Order of two Bloch levels at k = (0, 1, 1/2) in a rhombohedral lattice with space group R3̄m

A particle in the infinite continuum has H = −∇² + V, with

V = 0.4 C₁ + 0.2 C₂
C₁ = cos(x + z) + cos(y − z) + cos(x − y − z)
C₂ = cos(2x + 2z) + cos(2y − 2z) + cos(2x − 2y − 2z)

The coordinates are the phases bᵢ·r of the conventional cell's reciprocal basis, so ∇² = ∂x² + ∂x∂y + ∂y² + 0.75∂z², with energies in units of ħ²b₁²/2m. Reciprocal vectors G = (h, j, l) have integer entries with j + l − h divisible by 3, and |G|² = h² + hj + j² + 0.75l².

At Bloch vector k = (0, 1, 1/2), sector A is even under (x, y, z) → (x − y, −y, −z), and odd under (−x + y, y, z). Sector B is even under (−x, −y, −z), and odd under (−x + y, y, z). Bound their lowest levels, E_A and E_B, and Δ = E_B − E_A.

Bounds are rounded outwards (lower ones down, upper ones up), and each term in a sum's upper bound is rounded up. Percentages and bounds on Δ come from the printed numbers.

Term by term V ≥ −(0.4×3 + 0.2×3) = −1.8, and subdividing the cell proves V ≥ v = −0.901.

Sector A has symmetrized waves of kinetic energy 1.1875, 4.1875, 4.6875, …, of which nine are needed.

function | kinetic energy t | mean square
f₁ = sin(x − z/2) + sin(x − y + z/2) | 1.1875 | 1
f₂ = sin(2x + z/2) + sin(2x − 2y − z/2) | 4.1875 | 1
f₃ = sin(2x − y) cos(3z/2) | 4.6875 | 1/4
f₄ = sin(x − 2y − 3z/2) + sin(x + y + 3z/2) | 4.6875 | 1
f₅ = sin(x − 2y + 3z/2) + sin(x + y − 3z/2) | 4.6875 | 1
f₆ = sin(x + 5z/2) + sin(x − y − 5z/2) | 5.6875 | 1
f₇ = sin(3x + 3z/2) + sin(3x − 3y − 3z/2) | 10.6875 | 1
f₈ = sin(3x − 2y − 5z/2) + sin(3x − y + 5z/2) | 11.6875 | 1
f₉ = sin(x − 3y + 5z/2) + sin(x + 2y − 5z/2) | 11.6875 | 1

C₁f₁ = (1/2) f₁ + (1/2) f₂ + f₃ + (1/2) f₅
C₂f₁ = −(1/2) f₄ + (1/2) f₅ − (1/2) f₆ + (1/2) f₇ + (1/2) f₈ + (1/2) f₉
Vf₁ = 0.2 f₁ + 0.2 f₂ + 0.4 f₃ − 0.1 f₄ + 0.3 f₅ − 0.1 f₆ + 0.1 f₇ + 0.1 f₈ + 0.1 f₉

So f₁ has energy θ = 1.1875 + 0.2 = 1.3875, and squared couplings (after normalization) w₂ = 0.2² = 0.04, w₃ = 0.4²/4 = 0.04, w₄ = 0.1² = 0.01, w₅ = 0.3² = 0.09, w₆ = 0.1² = 0.01, w₇ = 0.1² = 0.01, w₈ = 0.1² = 0.01 and w₉ = 0.1² = 0.01. Orthogonal to f₁, H ≥ t + v ≥ 4.1875 − 0.901 = 3.2865. By the Schur complement, any E below 3.2865 with Σ w/(t + v − E) ≤ θ − E is a lower bound. At E = 1.304 the sum is 0.04/1.9825 + 0.14/2.4825 + 0.01/3.4825 + 0.01/8.4825 + 0.02/9.4825 ≤ 0.0202 + 0.0564 + 0.0029 + 0.0012 + 0.0022 = 0.0829, and θ − E = 0.0835, so E_A ≥ 1.304. Temple's inequality, with variance Σw = 0.22 and the second level at least 3.2865, gives 1.3875 − 0.22/1.899 ≥ 1.271. V averages 0 in f₅, so f₁ + u f₅ has energy (1.3875 + 0.6 u + 4.6875 u²)/(1 + u²), and u = −0.09 gives E_A ≤ 1.361.

Sector B starts at t = 1.1875, 4.1875, 4.6875, …, of which nine are needed.

function | t | mean square
g₁ = cos(x − z/2) − cos(x − y + z/2) | 1.1875 | 1
g₂ = cos(2x + z/2) − cos(2x − 2y − z/2) | 4.1875 | 1
g₃ = sin(2x − y) sin(3z/2) | 4.6875 | 1/4
g₄ = cos(x − 2y − 3z/2) − cos(x + y + 3z/2) | 4.6875 | 1
g₅ = cos(x − 2y + 3z/2) − cos(x + y − 3z/2) | 4.6875 | 1
g₆ = cos(x + 5z/2) − cos(x − y − 5z/2) | 5.6875 | 1
g₇ = cos(3x + 3z/2) − cos(3x − 3y − 3z/2) | 10.6875 | 1
g₈ = cos(3x − 2y − 5z/2) − cos(3x − y + 5z/2) | 11.6875 | 1
g₉ = cos(x − 3y + 5z/2) − cos(x + 2y − 5z/2) | 11.6875 | 1

C₁g₁ = −(1/2) g₁ + (1/2) g₂ + g₃ − (1/2) g₅
C₂g₁ = (1/2) g₄ + (1/2) g₅ + (1/2) g₆ + (1/2) g₇ + (1/2) g₈ − (1/2) g₉
Vg₁ = −0.2 g₁ + 0.2 g₂ + 0.4 g₃ + 0.1 g₄ − 0.1 g₅ + 0.1 g₆ + 0.1 g₇ + 0.1 g₈ − 0.1 g₉

Here θ = 1.1875 − 0.2 = 0.9875, and w₂ = 0.2² = 0.04, w₃ = 0.4²/4 = 0.04, w₄ = 0.1² = 0.01, w₅ = 0.1² = 0.01, w₆ = 0.1² = 0.01, w₇ = 0.1² = 0.01, w₈ = 0.1² = 0.01 and w₉ = 0.1² = 0.01. E must stay below 4.1875 − 0.901 = 3.2865. At E = 0.943 the sum is 0.04/2.3435 + 0.06/2.8435 + 0.01/3.8435 + 0.01/8.8435 + 0.02/9.8435 ≤ 0.0171 + 0.0212 + 0.0027 + 0.0012 + 0.0021 = 0.0443, and θ − E = 0.0445, so E_B ≥ 0.943. Temple's inequality, with variance Σw = 0.14, gives 0.9875 − 0.14/2.299 ≥ 0.926. V averages 0 in g₂, so g₁ + u g₂ has energy (0.9875 + 0.4 u + 4.1875 u²)/(1 + u²), and u = −0.062 gives E_B ≤ 0.976.

So far −0.418 ≤ Δ ≤ −0.328, which already puts B lower. Now let P project on a sector's n functions of least kinetic energy, listed above or not. Ritz's upper bound ignores the rest. Schur's lower bound keeps the couplings to them, but lowers V to −0.901 among them. Aronszajn's lowers W = V + 0.901 ≥ 0 to WP(PWP)⁻¹PW, and also bounds the second level, which Temple's inequality needs.

sector | n | Ritz (upper) | Schur | Aronszajn | Temple | (upper − best lower)/splitting | time
A | 1 | 1.388 | 1.304 | 1.310 | 1.274 | 21% | 4 ms
A | 5 | 1.3325 | 1.3263 | 1.3264 | 1.3189 | 1.6% | 4 ms
A | 11 | 1.3295 | 1.3270 | 1.3270 | 1.3212 | 0.67% | 8 ms
A | 27 | 1.327264 | 1.327248 | 1.327248 | 1.327159 | 0.0043% | 15 ms
A | 64 | 1.32724960 | 1.32724953 | 1.32724953 | 1.32724887 | 1.9×10⁻⁵% | 20 ms
B | 1 | 0.988 | 0.943 | 0.946 | 0.928 | 11% | 2 ms
B | 5 | 0.9569 | 0.9505 | 0.9507 | 0.9442 | 1.6% | 3 ms
B | 11 | 0.9539 | 0.9513 | 0.9513 | 0.9459 | 0.69% | 4 ms
B | 27 | 0.951492 | 0.951480 | 0.951481 | 0.951427 | 0.0029% | 6 ms
B | 64 | 0.95148137 | 0.95148130 | 0.95148130 | 0.95148070 | 1.9×10⁻⁵% | 12 ms

Hence −0.37576830 ≤ Δ ≤ −0.37576816, and B is lower. Among all the levels at this k (uncertified), E_A is shared by bands 5 and 6 and E_B is shared by bands 2 and 3.

First-order perturbation theory gives Δ = −0.4. Second order gives 1.3875 − 0.04/3 − 0.14/3.5 − 0.01/4.5 − 0.01/9.5 − 0.02/10.5 ≈ 1.328987 for A, which is provably too high, by about 0.46% of |Δ|. For B it gives 0.9875 − 0.04/3 − 0.06/3.5 − 0.01/4.5 − 0.01/9.5 − 0.02/10.5 ≈ 0.951844, which is provably too high, by about 0.097% of |Δ|.

Against E_B ≈ 0.951481, at n = 11 the Ritz value, 0.953851, is 0.002370 too high and the Schur bound, 0.951300, is 0.000181 too low. The omitted part of the state has mean kinetic energy 11 and mean potential −0.19 (uncertified), where the bound assumes −0.901. Giving every omitted function the least of their kinetic energies, 10.6875, makes the Schur bound 0.951095, which multiplies its error by 2.1. Using the floor −1.8 instead makes the Schur bound 0.951033, which multiplies its error by 2.5.